Two electrons on a sphere, between two solvable couplings

Two electrons on the surface of a sphere in ℝ³ have H = −½(∇₁² + ∇₂²) + V, with V = 20/r along the chord r, for unit radius. For a radius of 20 bohr the energy is E/400 hartree. E is the lowest level of symmetry ³D°, whose states are functions of r times (x₁y₂ − x₂y₁)(z₁ + z₂) + (x₁z₂ − x₂z₁)(y₁ + y₂).

Bounds are rounded outwards (lower ones down, upper ones up), and λ's fraction of the way between the solvable couplings is rounded down. Relative errors come from the printed numbers.

Write the state as f(r) times the free state with orbital momenta 1 and 2. On f, H = 4 + K + V, and means ⟨…⟩ have the weight r³(4 − r²)² on [0, 2]. Here Krᵏ = ¼k(k + 8) rᵏ − k(k + 2) rᵏ⁻². With V = λ/r and ε = E − 4, f = Σcₖrᵏ needs k(k + 2)cₖ = λcₖ₋₁ + [¼(k − 2)(k + 6) − ε]cₖ₋₂, with c₀ = 1.

To end at degree 4 the series needs ε = 12, and then c₁ = (1/3)λ, c₂ = −3/2 + (1/24)λ², c₃ = −(19/60)λ + (1/360)λ³, c₄ = 7/16 − (73/2880)λ² + (1/8640)λ⁴ and c₅ = (13/280)λ − (103/100800)λ³ + (1/302400)λ⁵. The largest zero of c₅, λ² = 309/2 + √(39321/4), λ ≈ 15.9263, gives the nodeless ground state f ≈ 1 + 5.309r + 9.069r² + 6.178r³ + 1.455r⁴.

To end at degree 5 the series needs ε = 65/4, and then c₁ = (1/3)λ, c₂ = −65/32 + (1/24)λ², c₃ = −(643/1440)λ + (1/360)λ³, c₄ = 975/1024 − (659/17280)λ² + (1/8640)λ⁴, c₅ = (208483/1612800)λ − (149/86400)λ³ + (1/302400)λ⁵ and c₆ = −5525/65536 + (1409659/232243200)λ² − (383/8294400)λ⁴ + (1/14515200)λ⁶. The largest zero of c₆, λ ≈ 22.3250, gives likewise f ≈ 1 + 7.442r + 18.74r² + 20.94r³ + 10.70r⁴ + 2.036r⁵.

ε(λ) is concave, being a minimum of linear functions, and λ = 20 lies at least 0.63664 of the way from 15.9263 to 22.3250, so ε ≥ 12 + 0.63664 × 17/4 ≥ 14.705. The two exact states, used as trial states, give the tangents 12 + 4.0737 × 0.67760 ≤ 14.7604 and 65/4 − 2.325 × 0.65265 ≤ 14.7326, whose slopes are their means of 1/r.

At λ = 20 itself, take ε = 14.64, the best from a scan, and stop at degree 5, working with exact coefficients and rounding only for display:
f ≈ 1 + (20/3)r + 14.837r² + 14.276r³ + 5.9369r⁴ + 0.78621r⁵
(K + V − 14.64)f ≈ 0.05071r⁴ + 1.266r⁵.
Both are positive, so Barta gives ε ≥ 14.64.
With 15.52 and degree 4:
f ≈ 1 + (20/3)r + 14.727r² + 13.738r³ + 4.9930r⁴
(K + V − 15.52)f ≈ −0.01446r³ − 17.58r⁴.
Their signs differ everywhere, so the mean energy is lower and ε ≤ 15.52.

⟨Krᵏ⟩ = 0 and ⟨r⟩ = 128/105 give ⟨r²⟩ = 8/5, ⟨r³⟩ = 512/231, ⟨r⁴⟩ = 16/5, ⟨r⁵⟩ = 2048/429, ⟨r⁶⟩ = 256/35, ⟨r⁷⟩ = 8192/715 and ⟨r⁸⟩ = 128/7, and so on. So Barta's unrounded f has ⟨f²⟩ ≈ 10824, mean 14.64 + 0.08379605 and variance 0.0005524. The series ends at degree 6 with one change of sign at λ ≈ 18.51, where the second level is therefore at least 21, and it rises with λ, so Temple subtracts 0.0005524/(21 − 14.72379605).

Against the estimate ε ≈ 14.72372155 from 14 powers:
method | ε | relative error
chord | ≥ 14.705 | 0.13%
series of degree 5 | ≥ 14.64 | 0.57%
Temple | ≥ 14.723708 | 9.2×10⁻⁵%
better tangent | ≤ 14.7326 | 0.060%
series of degree 4 | ≤ 15.52 | 5.4%
mean of Barta's f | ≤ 14.723797 | 0.00051%
Hence 18.723708 ≤ E ≤ 18.723797.